Ground-space overlaps and the gap of an AKLT chain with uniaxial anisotropy

On an infinite chain with the spin-1 states |+⟩, |0⟩, |−⟩, Ω has amplitudes ⋯A(s₁)A(s₂)⋯, where
A(+) = [[0,6], [0,0]]
A(0) = [[1,0], [0,−1]]
A(−) = [[0,0], [−1,0]]
In H = Σhᵢ, each h projects 2 adjacent sites on the kernel of their density matrix in Ω. Bound the bulk gap Δ.

All bounds are rounded outwards (lower ones down, upper ones up). Percentages come from the printed bounds.

The entries of A(s₁)A(s₂) give the 2-site states that occur in Ω:
(1,1): −6|+−⟩ + |00⟩
(1,2): −6|+0⟩ + 6|0+⟩
(2,1): |0−⟩ − |−0⟩
(2,2): |00⟩ − 6|−+⟩
They span 4 of 9 dimensions. Products of length 2 span all 2×2 matrices and 3 sites have exactly 4 zero-energy states. So on any longer stretch those differ only by their end indices, and Ω is the infinite chain's only one.

Lower bounds. Let εₘ be the least nonzero level of m consecutive terms with open ends. Terms more than 1 apart commute, so their products are ≥ 0, and ‖h‖ ≤ 1. Squaring the block and adding its translates, as Knabe did, then gives Δ ≥ (mεₘ − 1)/(m − 1), which no length below makes positive. Gosset and Mozgunov's weights j(m + 1 − j) on the terms give (28/27)(ε₆ − 3/28) at m = 6. A semidefinite program also finds a γ for which H² − γH splits into positive m-term pieces and positive distant products, so Δ ≥ γ.
m | largest matrix | εₘ ≥ | Gosset–Mozgunov | unknowns in the program | γ | seconds
2 | 7 | 1/2 | none | 5 | none | 0.01
3 | 19 | 0.3219 | 0.0304 | 59 | 0.0504 | 0.05
4 | 51 | 0.2300 | 1/28 | 525 | 0.05323 | 0.2
5 | 141 | 0.1778 | 0.0382 | 4407 | 0.05333 | 18
6 | 393 | 0.1456 | 0.0398 | – | not run | 0.4

The transfer map E(X) = ΣA(s)XA(s)ᵀ is [[1,36], [1,1]] on X₁₁,X₂₂ and −1 on X₁₂ (likewise transposed). From (x + 5)(x + 1)²(x − 7) = 0 its top eigenvalue is λ = 7, with left eigenvector L = diag(1, 6) and right R = diag(6, 1). The next in modulus is −5, so the correlation length is 2.97.

Inner products of n-site ground states are entries of Eⁿ, here block by block:
E²: [[37,72], [2,37]]; 1
E³: [[109,1404], [39,109]]; −1
E⁴: [[1513,5328], [148,1513]]; 1
E⁵: [[6841,59796], [1661,6841]]; −1
They fix δ = ‖G_XY G_YZ − G_XYZ‖, where G projects on the zero-energy states of adjacent stretches X, Y, Z. Following Fannes, Nachtergaele and Werner, cover the chain by blocks XY of m terms, s = |X| = |Z| sites apart. Each is at least εₘ(1 − G), and those projectors add up to an operator with gap at least 1 − 2δ. Averaging over the s placements gives Δ ≥ (s/m)εₘ(1 − 2δ):
2+1+2 sites: δ ≤ 0.61, no bound
2+2+2 sites: δ ≤ 0.405, Δ ≥ (2/3)·0.3219·0.19 ≥ 0.0407
3+2+3 sites: δ ≤ 0.459, Δ ≥ (3/4)·0.2300·0.082 ≥ 0.0141
3+3+3 sites: δ ≤ 0.322, Δ ≥ (3/5)·0.1778·0.356 ≥ 0.0379
4+3+4 sites: δ ≤ 0.343, Δ ≥ (4/6)·0.1456·0.314 ≥ 0.0304
Nachtergaele's martingale method instead sorts an excitation by the leftmost site Z at which it leaves the ground space. If YZ has n sites and m terms, X is infinite and δ√n < 1, then Δ ≥ εₘ(1 − δ√n)²/m:
∞+2+1 sites: δ ≤ 0.384, δ√3 ≤ 0.666, Δ ≥ 1/2·0.334²/2 ≥ 0.0278
∞+3+1 sites: δ ≤ 0.265, δ√4 ≤ 0.53, Δ ≥ 0.3219·0.47²/3 ≥ 0.0237
∞+4+1 sites: δ ≤ 0.186, δ√5 ≤ 0.416, Δ ≥ 0.2300·0.584²/4 ≥ 0.0196
∞+5+1 sites: δ ≤ 0.132, δ√6 ≤ 0.324, Δ ≥ 0.1778·0.676²/5 ≥ 0.0162
∞+6+1 sites: δ ≤ 0.0934, δ√7 ≤ 0.248, Δ ≥ 0.1456·0.752²/6 ≥ 0.0137

One site has density matrix [[3,0,0], [0,1,0], [0,0,3]]/7. A single mode Σₓe^(ikx)(Oₓ − ⟨O⟩)Ω is orthogonal to Ω, so Δ is at most its energy f/S, where f and S are the Fourier sums over all x of ⟨O₀†HOₓ⟩ and of the connected Cₓ = ⟨O₀†Oₓ⟩. Leaving out each O that repeats a bound:
O | ⟨O⟩ | C₀, C₁, C₂ | f | k | S | Δ ≤
Sᶻ | 0 | 6/7, −36/49, 180/343 | 150/931 − (150/931) cos k | π | 6 | 50/931
|+⟩⟨+| | 3/7 | 12/49, −9/49, 45/343 | 75/931 − (3/49) cos k | π | 75/49 | 44/475
|+⟩⟨0| | 0 | 1/7, −3/49, 3/343 | 136/931 − (2/19) cos k | π | 2/7 | 117/133
|+⟩⟨−| | 0 | 3/7, 0, 0 | 39/49 − (3/49) cos k | 0 | 3/7 | 12/7
|0⟩⟨+| | 0 | 3/7, −3/49, 3/343 | 450/931 − (108/931) cos k | π | 4/7 | 279/266
|0⟩⟨0| | 1/7 | 6/49, 0, 0 | 150/931 − (78/931) cos k | 0 | 6/49 | 12/19
Optimizing a plane wave of one tensor that replaces the A's on 1, 2, 3, 4, 5 sites (8, 24, 72, 216, 648 parameters, 2 s) gives Δ ≤ 50/931, 0.05352, 0.05351, 0.05351, 0.05351 at k = π.

So 0.05333 ≤ Δ ≤ 0.05351, a width of 0.34% of the upper bound. Overlapping blocks reach 76% of the upper bound, and the martingale method 52%.